A donor with mass ratio 5 in a magnetic field of 1.5: a two-sided bound from Temple's inequality, and the terms that raise the lower bound

An electron moves at distance r from a charge 1 fixed at the origin, and at distance ρ from the z axis. Its mass is 5 along z and 1 across, so throughout, the z terms of ∇² and of products of gradients are divided by 5. A magnetic field of strength 1.5 is parallel to z. In the symmetric gauge, and with spin left out, it adds 1.5²/8 times the squared distance from the axis. E is the lowest level with angular momentum 0 about the z axis. In the crystal's effective atomic units
  H = −∇²/2 + V, with V = 9ρ²/32 − 1/r.
The task is to bound E from both sides, without a basis set. Proved bounds are rounded outwards at each step, starting from unrounded values. The window and the final percentages come from the printed energies, and a number after “at most” is rounded up.

The configurations are 0 ≤ ρ ≤ r. The lowest state is unique and has no nodes, so it is a function of r and ρ. With Δ = ∇²,
  |∇r|² = 1/5 + 4ρ²/(5r²), |∇ρ|² = 1, ∇r·∇ρ = ρ/r, Δr = 2/r − 4ρ²/(5r³), Δρ = 1/ρ.

Let E₁ be the next level among states of this form, or the start of their continuum if there is none. On these states (H − E)(H − E₁) ≥ 0, as no level lies between. For a trial state with mean ⟨H⟩ < E₁ and variance σ² = ⟨H²⟩ − ⟨H⟩², that gives
  ⟨H⟩ − σ²/(E₁ − ⟨H⟩) ≤ E ≤ ⟨H⟩ (Temple's inequality).
E₁ may be replaced by a proved lower bound that is still above ⟨H⟩, but not by a variational estimate, which is too high. So first bound E₁ from below.

Share the kinetic energy between K = −κ∇²/2 − 1/r and L = −η²∇²/2 + 9ρ²/32, with κ + η² = 1.
Take K first. Raising the mass to 5 in every direction can only lower its levels. It is then hydrogen-like, with levels −5/(2κn²), and among all states with this symmetry there is one with n = 1 below those with n = 2. So its two lowest levels are at least K₀ = −5/(2κ) and K₁ = −5/(8κ).
Now take L. This is an oscillator with frequencies 0.75η across the axis and 0 along it. Motion along the axis is free, so the spectrum is continuous from its lowest point. So its two lowest levels are at least L₀ = 0.75η and L₁ = 0.75η.
By Weyl's inequality, E₁ is at least K₁ + L₀ and at least K₀ + L₁. Scan η from 0 to 0.95 in steps of 0.05. Some of the results, including the best, are:
  η | K₁ + L₀ | K₀ + L₁
  0 | −0.625 | −2.500
  0.3 | −0.462 | −2.523
  0.6 | −0.527 | −3.457
  0.9 | −2.615 | −12.483
  0.4 | −0.445 | −2.677
The best is η = 0.4, which proves E₁ ≥ −0.445.

So use E₁ ≥ −0.445. Now take ψ = P exp(−S). For any function g,
  H(g exp(−S)) = (Wg + ∇S·∇g − Δg/2) exp(−S), with W = V + ΔS/2 − |∇S|²/2.
The variance is the mean square of Hψ/ψ − ⟨H⟩, the deviation of the local energy. Each round shows how much of it lies in a few regions, but chooses its term by scanning a fixed list of 18 terms for P and 3 for S. A constant in a denominator is tried at two values, and the better is used. Terms are ranked by the lower bound that they give. The best term, one of the next four, the one with the lowest ⟨H⟩ and a few drawn at random are shortlisted and optimized more thoroughly, and the best of them is kept. A large variational calculation, which is no part of the proof, is done first to set the regions and the constants, to measure gains and to judge when to stop.
The tables below are only computed. Those of the shortlists use unrounded values, and leave out near-ties with the best. For each state that is kept, P is optimized again after S is rounded, and ⟨H⟩ and σ² are enclosed by quadrature with rigorous error bounds.

Start with S = 1.68r and P = 1. The local energy is
  W = 0.68/r − 0.672ρ²/r³ − 0.28224 − 1.12896ρ²/r² + 0.28125ρ²,
so its mean and variance follow from those of its terms, which are shown rounded:
  term | mean | covariances with the terms so far
  1/r | 1.680000 | 2.8224
  ρ²/r³ | 1.120000 | 1.8816, 1.7562
  ρ²/r² | 0.6666667 | 0.00000, 0.14933, 0.088889
  ρ² | 0.708617 | −0.5952, −0.3175, 0.09448, 1.0043
Then ⟨H⟩ ≈ −0.4458215 and σ² ≤ 0.631. Temple's correction is at most 0.631/0.000821 ≤ 769, which proves −770 ≤ E ≤ −0.445821.

Round 1. Of four regions, which may overlap, those with the most variance are:
  region | probability | share of σ² | mean deviation there
  r < 0.25 | 5% | 44% | 0.9
  ρ < 0.2 | 10% | 60% | 1.3
  ρ > 1.2 | 14% | 4% | 0.02
With S = αr, some shortlisted terms for P have these values of ∇S·∇g − Δg/2:
  g = r³: −18r/5 − 6ρ²/(5r) + 3αr²/5 + 12αρ²/5
  g = r²ρ²: −2r² − 31ρ²/5 + 12αrρ²/5 + 8αρ⁴/(5r)
  g = ρ²: 2αρ²/r − 2
  g = ρ⁴/r³: −8ρ²/r³ + 69ρ⁴/(5r⁵) − 6ρ⁶/r⁷ + 17αρ⁴/(5r⁴) − 12αρ⁶/(5r⁶)
With all the parameters optimized again for each shortlisted term:
  term | its coefficient | ⟨H⟩ | σ² | lower bound
  r³ in P | −0.021 | −0.456 | 0.445 | −39.3
  r²ρ² in P | −0.0049 | −0.450 | 0.539 | −103
  ρ² in P | 2.1 | −0.501 | 2.09 | −37.9
  ρ²/(r(2 + r)) in P | 1.3 | −0.515 | 0.123 | −2.27
  ρ⁴/(2 + r)² in P | −0.14 | −0.448 | 0.517 | −161
  ρ⁴/r³ in P | 0.63 | −0.532 | 0.252 | −3.44
Keep ρ²/(r(2 + r)) in P, although ρ⁴/r³ in P gives a lower ⟨H⟩. Rounded, S = 1.9r and P = 1 + 1.3ρ²/(r(2 + r)).
Then ⟨H⟩ ≈ −0.51623 and σ² ≤ 0.125. Temple's correction is at most 0.125/0.0712 ≤ 1.76, which proves −2.28 ≤ E ≤ −0.5162.

Round 2. Of four regions, which may overlap, those with the most variance are:
  region | probability | share of σ² | mean deviation there
  r < 0.25 | 5% | 22% | −0.08
  ρ < 0.2 | 8% | 23% | 0.02
  ρ > 1.2 | 14% | 14% | 0.02
With S = αr, some shortlisted terms for P have these values of ∇S·∇g − Δg/2:
  g = 1/(2 + r²): 11/(5(2 + r²)²) − 2αr/(5(2 + r²)²) − 8αρ²/(5r(2 + r²)²) − 4r²/(5(2 + r²)³) − 16ρ²/(5(2 + r²)³)
  g = r: −1/r + 2ρ²/(5r³) + α/5 + 4αρ²/(5r²)
  g = rρ²: −2r − 3ρ²/r + 2ρ⁴/(5r³) + 4αρ⁴/(5r²) + 11αρ²/5
With all the parameters optimized again for each shortlisted term:
  term | its coefficient | ⟨H⟩ | σ² | lower bound
  1/(2 + r²) in P | −0.90 | −0.513 | 0.103 | −2.04
  ρ²/(2 + r²) in P | 1.1 | −0.533 | 0.0819 | −1.46
  r² − ρ² in S | 0.97 | −0.554 | 0.0669 | −1.17
  r in P | −0.45 | −0.535 | 0.0886 | −1.51
  rρ² in P | −0.025 | −0.514 | 0.112 | −2.13
Keep r² − ρ² in S. Rounded, S = 1.8r + r² − ρ² and P = 1 + 1.1ρ²/(r(2 + r)).
Then ⟨H⟩ ≈ −0.5547 and σ² ≤ 0.0688. Temple's correction is at most 0.0688/0.109 ≤ 0.632, which proves −1.187 ≤ E ≤ −0.554.

Round 3. Of four regions, which may overlap, those with the most variance are:
  region | probability | share of σ² | mean deviation there
  r < 0.25 | 7% | 34% | within ±0.005
  r > 1.5 | 7% | 21% | 0.24
  ρ < 0.2 | 9% | 38% | 0.05
With S = αr + β(r² − ρ²), some shortlisted terms for P have these values of ∇S·∇g − Δg/2:
  g = r: −1/r + 2ρ²/(5r³) + α/5 + 4αρ²/(5r²) + 2βr/5 − 2βρ²/(5r)
  g = ρ⁶/r⁵: −18ρ⁴/r⁵ + 32ρ⁶/r⁷ − 14ρ⁸/r⁹ + 5αρ⁶/r⁶ − 4αρ⁸/r⁸ − 2βρ⁶/r⁵ + 2βρ⁸/r⁷
With all the parameters optimized again for each shortlisted term:
  term | its coefficient | ⟨H⟩ | σ² | lower bound
  r in P | −0.43 | −0.558 | 0.0498 | −1.00
  1/(2 + r²) in P | −1.0 | −0.558 | 0.0430 | −0.94
  ρ⁴/(2 + r)² in P | −0.28 | −0.559 | 0.0505 | −1.00
  ρ⁶/r⁵ in P | 0.15 | −0.558 | 0.0378 | −0.89
  ρ²/(2 + r²) in P | 0.79 | −0.558 | 0.0446 | −0.95
Keep ρ⁶/r⁵ in P, although ρ⁴/(2 + r)² in P gives a lower ⟨H⟩. Rounded, S = 1.9r + 0.8(r² − ρ²) and P = 1 + ρ²/(r(2 + r)) + 0.15ρ⁶/r⁵.
Then ⟨H⟩ ≈ −0.5577 and σ² ≤ 0.0379. Temple's correction is at most 0.0379/0.112 ≤ 0.339, which proves −0.897 ≤ E ≤ −0.557.

Round 4. Of four regions, which may overlap, those with the most variance are:
  region | probability | share of σ² | mean deviation there
  r > 1.5 | 7% | 31% | 0.21
  ρ < 0.2 | 9% | 34% | 0.14
  ρ > 1.2 | 13% | 31% | 0.08
With S = αr + β(r² − ρ²), some shortlisted terms for P have these values of ∇S·∇g − Δg/2:
  g = ρ⁴: 4αρ⁴/r − 8ρ²
  g = rρ²: −2r − 3ρ²/r + 2ρ⁴/(5r³) + 4αρ⁴/(5r²) + 11αρ²/5 + 2βrρ²/5 − 2βρ⁴/(5r)
With all the parameters optimized again for each shortlisted term:
  term | its coefficient | ⟨H⟩ | σ² | lower bound
  ρ²/(2 + r²) in P | 0.83 | −0.5620 | 0.0124 | −0.668
  1/(2 + r²) in P | −1.0 | −0.5616 | 0.0116 | −0.661
  ρ²/(r(0.5 + r)) in P | −0.30 | −0.5607 | 0.0202 | −0.735
  ρ⁴ in P | −0.011 | −0.5607 | 0.0286 | −0.807
  rρ² in P | −0.035 | −0.5605 | 0.0296 | −0.816
  1/(0.5 + r) in P | 0.076 | −0.5588 | 0.0235 | −0.765
  ρ⁴/(2 + r)² in P | −0.33 | −0.5608 | 0.0273 | −0.796
Keep 1/(2 + r²) in P, although ρ²/(2 + r²) in P gives a lower ⟨H⟩. Rounded, S = 2.1r + 0.9(r² − ρ²) and P = 1 + 0.56ρ²/(r(2 + r)) + 0.08ρ⁶/r⁵ − 1/(2 + r²).
Then ⟨H⟩ ≈ −0.5615 and σ² ≤ 0.0119. Temple's correction is at most 0.0119/0.116 ≤ 0.103, which proves −0.665 ≤ E ≤ −0.561.

Round 5. Of four regions, which may overlap, those with the most variance are:
  region | probability | share of σ² | mean deviation there
  r > 1.5 | 6% | 41% | 0.06
  ρ < 0.2 | 9% | 17% | −0.04
  ρ > 1.2 | 12% | 40% | within ±0.005
With S = αr + β(r² − ρ²), some shortlisted terms for P have these values of ∇S·∇g − Δg/2:
  g = ρ²: 2αρ²/r − 2
  g = rρ⁴: −8rρ² − 5ρ⁴/r + 2ρ⁶/(5r³) + 4αρ⁶/(5r²) + 21αρ⁴/5 + 2βrρ⁴/5 − 2βρ⁶/(5r)
With all the parameters optimized again for each shortlisted term:
  term | its coefficient | ⟨H⟩ | σ² | lower bound
  ρ²/(2 + r²) in P | 0.24 | −0.5622 | 0.0108 | −0.654
  ρ² in P | −0.016 | −0.5614 | 0.0115 | −0.660
  rρ⁴ in P | −0.0018 | −0.5622 | 0.00905 | −0.639
  ρ⁴ in P | −0.0070 | −0.5622 | 0.00863 | −0.636
Keep ρ⁴ in P. Rounded, S = 2.06r + 0.9(r² − ρ²) and P = 1 + 0.57ρ²/(r(2 + r)) + 0.08ρ⁶/r⁵ − 0.94/(2 + r²) − 0.007ρ⁴.
Then ⟨H⟩ ≈ −0.56240 and σ² ≤ 0.00866. Temple's correction is at most 0.00866/0.117 ≤ 0.0741, which proves −0.6365 ≤ E ≤ −0.5623.

Round 6. Of four regions, which may overlap, those with the most variance are:
  region | probability | share of σ² | mean deviation there
  r < 0.25 | 7% | 18% | −0.07
  r > 1.5 | 6% | 20% | −0.02
  ρ < 0.2 | 9% | 21% | −0.02
With S = αr + β(r² − ρ²), some shortlisted terms for P have these values of ∇S·∇g − Δg/2:
  g = r³: −18r/5 − 6ρ²/(5r) + 3αr²/5 + 12αρ²/5 + 6βr³/5 − 6βrρ²/5
  g = r²ρ²: −2r² − 31ρ²/5 + 12αrρ²/5 + 8αρ⁴/(5r) + 4βr²ρ²/5 − 4βρ⁴/5
  g = r²: −11/5 + 2αr/5 + 8αρ²/(5r) + 4βr²/5 − 4βρ²/5
  g = ρ⁶/r⁴: −18ρ⁴/r⁴ + 26ρ⁶/r⁶ − 48ρ⁸/(5r⁸) + 26αρ⁶/(5r⁵) − 16αρ⁸/(5r⁷) − 8βρ⁶/(5r⁴) + 8βρ⁸/(5r⁶)
With all the parameters optimized again for each shortlisted term:
  term | its coefficient | ⟨H⟩ | σ² | lower bound
  r³ in P | 0.036 | −0.5630 | 0.00758 | −0.627
  r²ρ² in P | 0.044 | −0.5625 | 0.00815 | −0.632
  r² in P | 0.092 | −0.5629 | 0.00752 | −0.627
  ρ⁶/r⁴ in P | 0.12 | −0.5636 | 0.00559 | −0.611
  ρ²/(2 + r²) in P | 0.33 | −0.5631 | 0.00749 | −0.626
  rρ² in P | 0.030 | −0.5627 | 0.00802 | −0.631
Keep ρ⁶/r⁴ in P. Rounded, S = 2.15r + 0.7(r² − ρ²) and P = 1 + 0.71ρ²/(r(2 + r)) + 0.08ρ⁶/r⁵ − 0.84/(2 + r²) − 0.017ρ⁴ + 0.12ρ⁶/r⁴.
Then ⟨H⟩ ≈ −0.56360 and σ² ≤ 0.00565. Temple's correction is at most 0.00565/0.118 ≤ 0.0479, which proves −0.6115 ≤ E ≤ −0.5635.
Only six rounds were planned, so stop here.

The window is 0.048 wide, at most 3.7% of the binding energy below the continuum at 0.75. The large variational calculation gives E ≈ −0.5650 and E₁ ≤ 0.331 (computed). So 97% of the window lies below E, and a better bound on E₁ could cut Temple's correction by at most 87%.